A particle in a convex octagon

The vertices are A(2, 0), B(3, 0), C(5, 1), D(5, 3), E(4, 4), F(1, 5), G(0, 2) and H(0, 1). Bound the lowest eigenvalue λ of the continuum −∇² with hard walls.

Bounds are rounded outwards (lower ones down, upper ones up), and mean energies are rounded up. Gaps and errors come from the printed bounds.

Each side has a linear function d that vanishes on it, and a point's distance from it is d/|∇d|.

side | function | length | value at (3, 2) | length/distance
AB | d₁ = y | 1 | 2 | 1/2
BC | d₂ = 2y + 3 − x | √5 | 4 | 5/4
CD | d₃ = 5 − x | 2 | 2 | 1
DE | d₄ = 8 − x − y | √2 | 3 | 2/3
EF | d₅ = 16 − x − 3y | √10 | 7 | 10/7
FG | d₆ = 3x + 2 − y | √10 | 9 | 10/9
GH | d₇ = x | 1 | 3 | 1/3
HA | d₈ = x + 2y − 2 | √5 | 5 | 1

The area is S = 18.5, the perimeter P = 16.211, and the last column adds up to Q = 7.2897. As d₂ + 4d₅ + 5d₈ = 57, the inradius is R ≤ 57/(√5 + 4√10 + 5√5) ≤ 2.187. With j = 2.4048255… the first zero of J₀, the classical inequalities for convex regions give:

name | inequality | bound
Hersch | λ ≥ (π/2R)² | 0.5158
Makai | λ ≥ (πP/4S)² | 0.4736
Faber–Krahn | λ ≥ πj²/S | 0.9820
Pólya–Szegő | λ ≤ j²Q/2S | 1.140
Pólya | λ ≤ (πP/2S)² | 1.895

Next, |∇ψ|² = (1/10)(∂xψ + 3∂yψ)² + (1/10)(3∂xψ − ∂yψ)². The longest chords in these directions are (7/5)×(1, 3) (between A and (17/5, 21/5)) and (8/5)×(3, −1) (between C and (1/5, 13/5)). On a chord t×v, the squared derivative along v costs at least π²/t², so λ ≥ π²(5/98 + 5/128) ≥ 0.8890.

Barta's bound is the infimum of −∇²φ/φ for a positive φ. With φ = d₁^0.1 d₂^0.5 d₃^0.8 d₄^0.1 d₅^0.9 d₆ d₈^0.8 that ratio is

0.09/d₁² + 1.25/d₂² + 0.16/d₃² + 0.18/d₄² + 0.9/d₅² + 0.8/d₈² − 0.2/(d₁d₂) + 0.02/(d₁d₄) + 0.54/(d₁d₅) + 0.2/(d₁d₆) − 0.32/(d₁d₈) − 0.8/(d₂d₃) + 0.1/(d₂d₄) + 4.5/(d₂d₅) + 5/(d₂d₆) − 2.4/(d₂d₈) − 0.16/(d₃d₄) − 1.44/(d₃d₅) + 4.8/(d₃d₆) + 1.28/(d₃d₈) − 0.72/(d₄d₅) + 0.4/(d₄d₆) + 0.48/(d₄d₈) + 10.08/(d₅d₈) − 1.6/(d₆d₈).

Exact Bernstein coefficients on 14 triangles show it to be at least 0.811. At (2.6, 2.2), where d = (2.2, 4.8, 2.4, 3.2, 6.8, 7.6, 2.6, 5), it is 0.8130. This bound is below Faber–Krahn's.

Crouzeix–Raviart elements prove λ₂ ≥ 2.41, so Temple's bound is mean − variance/(2.41 − mean). The trial states are d₁d₂d₃d₄d₅d₆d₇d₈ times a polynomial. The mean energy and variance below belong to the polynomial that is best for Temple, and Rayleigh's upper bound has its own.

degree | terms | mean | variance | Temple | Rayleigh | gap/Rayleigh | time
0 | 1 | 1.219 | 0.952 | 0.419 | 1.219 | 66% | 6 ms
1 | 3 | 1.213 | 0.943 | 0.425 | 1.171 | 64% | 7 ms
2 | 6 | 1.148 | 0.8482 | 0.475 | 1.084 | 56% | 9 ms
4 | 15 | 1.176 | 0.7006 | 0.608 | 1.047 | 42% | 10 ms
6 | 28 | 1.167 | 0.592 | 0.690 | 1.035 | 33% | 20 ms
8 | 45 | 1.158 | 0.5208 | 0.742 | 1.0297 | 28% | 50 ms

Lehmann–Goerisch with 1146 quintic finite-element functions gives 1.025753 ≤ λ ≤ 1.025755. Measured from the latter, Temple's error at degree 8 is about 72 times Rayleigh's. At G, with 161.6°, ψ grows as r^1.11, but these polynomials as r².